Sturmian bounds for H₁₄¹³⁺ as a 14-gon

Nuclei 1–14, each of charge 1, are fixed in order around a regular 14-gon of side 1 about the origin of the xy plane, with 1 on the x axis. An electron in ℝ³, at distances r₁, …, r₁₄ from them, has H = −½Δ − 1/r₁ − … − 1/r₁₄ in atomic units. We enclose its ground energy E.

Bounds are rounded outwards (lower ones down, upper ones up). Gaps come from the printed bounds.

The point group D₁₄h makes all 14 sites equivalent. The table gives the distances Rᵢⱼ, the potential of the other charges Zⱼ, and ⟨H⟩ (rounded up) in each nucleus's own 1s orbital. Distances, overlaps and matrices are shown rounded, but used unrounded.
site | to 1–14 | Σ Zⱼ/Rᵢⱼ | 1s energy
1 | 1 (×2), 1.95 (×2), 2.80 (×2), 3.51 (×2), 4.05 (×2), 4.38 (×2), 4.49 | 5.48 | −5.36
Site 1 gives E ≤ −5.36, and merging all 14 units of charge gives E ≥ −98.

In the inner product of −½Δ + k²/2, k/rᵢ = Σₙ Pᵢₙ/n, where Pᵢₙ projects on the n² Sturmians of shell n about site i (hydrogen orbitals, all with exponent k). So H ≥ −k²/2 exactly when K = Σ ZᵢPᵢₙ/n is at most k (Birman–Schwinger). Past shell N, replacing 1/n by 1/(N+1) raises K and gives a lower bound on E, while replacing it by 0 gives an upper bound. As Σₙ Pᵢₙ = 1, either leaves a finite matrix.

For N = 1, K ≤ 7 + ½Σ ZᵢPᵢ₁, and that sum's nonzero eigenvalues are those of Mᵢⱼ = S(Rᵢⱼ)Zⱼ, with the overlap S(R) = (1+kR)e^(−kR). For a positive v, the top one lies between the least and greatest (Mv)ᵢ/vᵢ (Collatz–Wielandt). At k = 7.6, S(1) = 0.0043 and the rest are under 0.0005. Each row sums to 1 + 2×0.0043 + …, which unrounded is at most 1.009. So K ≤ 7 + 1.009/2 ≤ 7.6, and E ≥ −28.88.
For the upper bound, K ≥ Σ ZᵢPᵢ₁. At k = 2, S(1) = 0.406, S(1.95) = 0.099, S(2.80) = 0.024, S(3.51) = 0.0071, S(4.05) = 0.0028, S(4.38) = 0.0015 and S(4.49) = 0.0012. Each row sums to 1 + 2×0.406 + 2×0.099 + 2×0.024 + 2×0.0071 + 2×0.0028 + 2×0.0015 + 0.0012, which unrounded is at least 2.083. So K reaches 2.083 ≥ 2, and E ≤ −2.

For N = 2, K ≤ 14/3 + Σ Zᵢ(2Pᵢ₁/3 + Pᵢ₂/6). The ground state is positive, hence symmetric, which leaves 3 functions: the 1s, the 2s and the 2p that points away from the centroid, each summed over equivalent sites and divided by the root of their number. With w = kR, overlaps along a bond are e^(−w) times −2w²/3 (1s, 2s), 1+w−2w²/3+w³/3 (2s, 2s), 2w(1+w)/3 (1s, facing 2p), w(1+w−w²)/3 (2s, facing 2p), 1+w−w³/3 (parallel 2pσ) and 1+w+w²/3 (2pπ). At k = 5.4, let G be the Gram matrix, and d be 5.4 − 14/3 divided by 2Zᵢ/3 or Zᵢ/6. Then G ≤ diag(d) proves K ≤ k.
G | 1s | 2s | 2p | d
1s | 1.058 | −0.180 | −0.048 | 1.1
2s | −0.180 | 1.374 | 0.091 | 4.4
2p | −0.048 | 0.091 | 1.165 | 4.4
diag(d) − G has the positive pivots 0.0416, 2.25 and 3.14, so E ≥ −14.58.

More shells, with k tuned, give these bounds in interval arithmetic. Only functions invariant under D₁₄h are needed, as the ground state is positive.
N | functions | tail 14/(N+1) | lower | upper | gap/(−E) | time
1 | 1 | 7 | −28.2 | −2.0 | 416% | 10 ms
2 | 3 | 14/3 | −14.5 | −2.9 | 184% | 10 ms
3 | 7 | 7/2 | −9.90 | −3.66 | 99% | 20 ms
4 | 13 | 14/5 | −8.03 | −4.34 | 59% | 20 ms
6 | 34 | 2 | −6.67 | −5.52 | 18% | 20 ms
8 | 70 | 14/9 | −6.37 | −6.03 | 5.4% | 30 ms
12 | 203 | 14/13 | −6.307 | −6.268 | 0.62% | 0.1 s
16 | 444 | 14/17 | −6.300 | −6.288 | 0.19% | 0.5 s
20 | 825 | 2/3 | −6.2978 | −6.2922 | 0.089% | 1.6 s
From N = 12 to 20 the gap falls like N^−3.8. The upper bound passes site 1's −5.36 by N = 6. An uncertified Ritz calculation in 638 Gaussians gives −6.2955.

A cut only misprices the weight beyond it. Here, uncertified, are the N = 20 trial state's weights ⟨Pᵢₙ⟩ in percent, the Gaussians' ⟨1/rᵢ⟩ = −∂E/∂Zᵢ, and the same derivative of the N = 2 lower bound.
site | n=1 | 2 | 3 | 4 | 5 | 6 | 7 | 8 | 9 | n>9 | ⟨1/rᵢ⟩ | at N=2
1 | 5.2 | 9.1 | 10.7 | 11.1 | 11.6 | 12.8 | 13.0 | 11.4 | 7.5 | 7.6 | 0.510 | 1.98
So ⟨−½Δ⟩ ≈ −6.296 + 14×0.510 ≈ 0.84.

Multiplying every length by t, at N = 20, with the nuclear repulsion U ≥ 38.37/t:
t | E | gap/(−E) | E + U at least
0.25 | [−20.1017, −20.1000] | 0.0085% | 133
0.5 | [−11.4128, −11.4103] | 0.022% | 65.3
0.75 | [−8.0735, −8.0697] | 0.047% | 43.0
1 | [−6.2978, −6.2922] | 0.089% | 32.0
1.25 | [−5.1932, −5.1852] | 0.15% | 25.5
1.5 | [−4.439, −4.427] | 0.27% | 21.1
2 | [−3.471, −3.451] | 0.58% | 15.7
E rises with t (Lieb–Simon), so each row's lower bound holds out to the next, starting from −98 at t = 0. That keeps E + U above hydrogen's −0.5 for all t ≤ 2.